A wire network of eight cells at flux 1/5 per square

· · 1 2 ·
3 4 5 5 5
6 7 8 · ·
6 7 · · ·
6 · · · ·

Equal digits mark the unit squares of one cell, and thin wires follow the cells' outlines. With f = 1/5 flux quanta per square, bound the lowest eigenvalue λ of (−i d/ds − a)², where a is the vector potential along a wire and junctions are Kirchhoff. In a superconductor, λ sets the Little–Parks shift of Tc.

Bounds are rounded outwards (lower ones down, upper ones up). Percentages come from the printed bounds.

From the picture's lower left corner, the junctions are at A(3, 5), B(1, 4), C(2, 4), D(3, 4), E(4, 4), F(0, 3), G(1, 3), H(2, 3), I(3, 3), J(2, 2), K(1, 1). A ring of length P whose flux is δ from an integer costs at least (2πδ/P)². Share out each wire's kinetic energy among rings:

cells enclosed | wires | P | flux | level | share | share×level ≥
1 | AC AD CD | 4 | 1/5 | π²/100 | 2/5 | 0.0394
2 | AD AE DE | 4 | 1/5 | π²/100 | 2/5 | 0.0394
3 | BF BG FG | 4 | 1/5 | π²/100 | 2/5 | 0.0394
4 | BC BG CH GH | 4 | 1/5 | π²/100 | 3/10 | 0.0296
5 | CD CH DE EI HI | 8 | 3/5 | π²/100 | 1/2 | 0.0493
6 | FG FK GK | 8 | 3/5 | π²/100 | 1/2 | 0.0493
7 | GH GK HJ JK | 6 | 2/5 | 4π²/225 | 1/5 | 0.0350
8 | HI HJ IJ | 4 | 1/5 | π²/100 | 3/10 | 0.0296
1, 2 | AC AE CD DE | 6 | 2/5 | 4π²/225 | 1/10 | 0.0175
3, 4 | BC BF CH FG GH | 6 | 2/5 | 4π²/225 | 1/10 | 0.0175
3, 6 | BF BG FK GK | 10 | 4/5 | π²/625 | 1/10 | 0.0015
7, 8 | GH GK HI IJ JK | 8 | 3/5 | π²/100 | 1/5 | 0.0197
3, 4, 6, 7 | BC BF CH FK HJ JK | 12 | 7/5 | π²/225 | 1/10 | 0.0043
1, 2, 4, 5, 8 | AC AE BC BG EI GH HJ IJ | 14 | 7/5 | 4π²/1225 | 1/5 | 0.0064
1, 2, 3, 4, 5, 6, 7, 8 | AC AE BC BF EI FK IJ JK | 20 | 13/5 | π²/625 | 3/10 | 0.0047

No wire's shares may exceed 1 in all, and each wire collects share×level from every ring through it. The phase θ is for later.

wire | cells beside it | ℓ | θ = 2πf∫x dy | share used | cost per probability
AC | 1 | 2 | −4π/5 | 1 | 0.0394 + 0.0175 + 0.0064 + 0.0047 = 0.0680
AD | 1, 2 | 1 | −6π/5 | 4/5 | 0.0394 + 0.0394 = 0.0788
AE | 2 | 2 | −8π/5 | 1 | 0.0394 + 0.0175 + 0.0064 + 0.0047 = 0.0680
BC | 4 | 1 | 0 | 1 | 0.0296 + 0.0175 + 0.0043 + 0.0064 + 0.0047 = 0.0625
BF | 3 | 2 | 0 | 1 | 0.0394 + 0.0175 + 0.0015 + 0.0043 + 0.0047 = 0.0674
BG | 3, 4 | 1 | −2π/5 | 1 | 0.0394 + 0.0296 + 0.0015 + 0.0064 = 0.0769
CD | 1, 5 | 1 | 0 | 1 | 0.0394 + 0.0493 + 0.0175 = 0.1062
CH | 4, 5 | 1 | −4π/5 | 1 | 0.0296 + 0.0493 + 0.0175 + 0.0043 = 0.1007
DE | 2, 5 | 1 | 0 | 1 | 0.0394 + 0.0493 + 0.0175 = 0.1062
EI | 5 | 4 | −2π | 1 | 0.0493 + 0.0064 + 0.0047 = 0.0604
FG | 3, 6 | 1 | 0 | 1 | 0.0394 + 0.0493 + 0.0175 = 0.1062
FK | 6 | 5 | 2π/5 | 1 | 0.0493 + 0.0015 + 0.0043 + 0.0047 = 0.0598
GH | 4, 7 | 1 | 0 | 1 | 0.0296 + 0.0350 + 0.0175 + 0.0197 + 0.0064 = 0.1082
GK | 6, 7 | 2 | −4π/5 | 1 | 0.0493 + 0.0350 + 0.0015 + 0.0197 = 0.1055
HI | 5, 8 | 1 | 0 | 1 | 0.0493 + 0.0296 + 0.0197 = 0.0986
HJ | 7, 8 | 1 | −4π/5 | 4/5 | 0.0350 + 0.0296 + 0.0043 + 0.0064 = 0.0753
IJ | 8 | 2 | −6π/5 | 1 | 0.0296 + 0.0197 + 0.0064 + 0.0047 = 0.0604
JK | 7 | 2 | −4π/5 | 4/5 | 0.0350 + 0.0197 + 0.0043 + 0.0047 = 0.0637

The cheapest wire bounds the whole, so λ ≥ 0.0598, set by FK. From above, London's trial state has constant modulus. If its phase winds (0, 0, 0, 0, 1, 1, 0, 0) times around the cells, its loop currents 2πj obey Kirchhoff's equations, with lengths as resistances and winding − flux as the source:

4j₁ − j₂ − j₅ = −1/5
−j₁ + 4j₂ − j₅ = −1/5
4j₃ − j₄ − j₆ = −1/5
−j₃ + 4j₄ − j₅ − j₇ = −1/5
−j₁ − j₂ − j₄ + 8j₅ − j₈ = 1 − 3/5
−j₃ + 8j₆ − 2j₇ = 1 − 3/5
−j₄ − 2j₆ + 6j₇ − j₈ = −2/5
−j₅ − j₇ + 4j₈ = −1/5

Thus j ≈ (−0.0614, −0.0614, −0.0658, −0.0838, 0.0158, 0.0205, −0.0850, −0.0673), and Σj×(right side) ≈ 0.1165. Times 4π², over the total length 31, this gives λ ≤ 0.1484. The windings (0, 0, 0, 0, 1, 0, 1, 0) give the next-lowest value, 0.1839.

Solving on each wire gives an exact count. The levels below k² number Σ⌊kℓ/π⌋ plus the negative pivots of the Hermitian matrix with diagonal Σ cot kℓ and off-diagonals −Σexp(iθ)/sin kℓ.

Here every kℓ is below π, so only the pivots count.

k | pivots, A to K | count
0.3548 | 5.03, 6.56, 7.53, 5.04, 1.51, 3.20, 4.37, 6.85, 1.95, 0.783, 0.0021 | 0
0.3549 | 5.03, 6.56, 7.53, 5.04, 1.51, 3.20, 4.36, 6.85, 1.95, 0.777, −0.0091 | 1

The count gives 0.125883 ≤ λ ≤ 0.125955. The rings reach 47% of that upper bound, and London's exceeds it by 18%.

The three methods at this and other fields:

flux f | rings' bound, best shares | λ | London's bound | windings
1/12 | 0.0404 | 0.0720 to 0.0721 | 0.0768 | (0, 0, 0, 0, 0, 0, 0, 0)
1/6 | 0.0633 | 0.113 to 0.114 | 0.127 | (0, 0, 0, 0, 1, 1, 0, 0)
1/5 | 0.0636 | 0.125883 to 0.125955 | 0.149 | (0, 0, 0, 0, 1, 1, 0, 0)
1/4 | 0.0578 | 0.135 to 0.136 | 0.172 | (0, 0, 0, 0, 1, 1, 1, 0)
1/3 | 0.0438 | 0.124 to 0.125 | 0.261 | (0, 0, 0, 0, 1, 1, 1, 0)
5/12 | 0.0476 | 0.145 to 0.146 | 0.347 | (0, 1, 0, 1, 1, 1, 1, 0)
1/2 | 0.116 | 0.173 to 0.174 | 0.400 | (0, 1, 0, 1, 1, 2, 1, 1)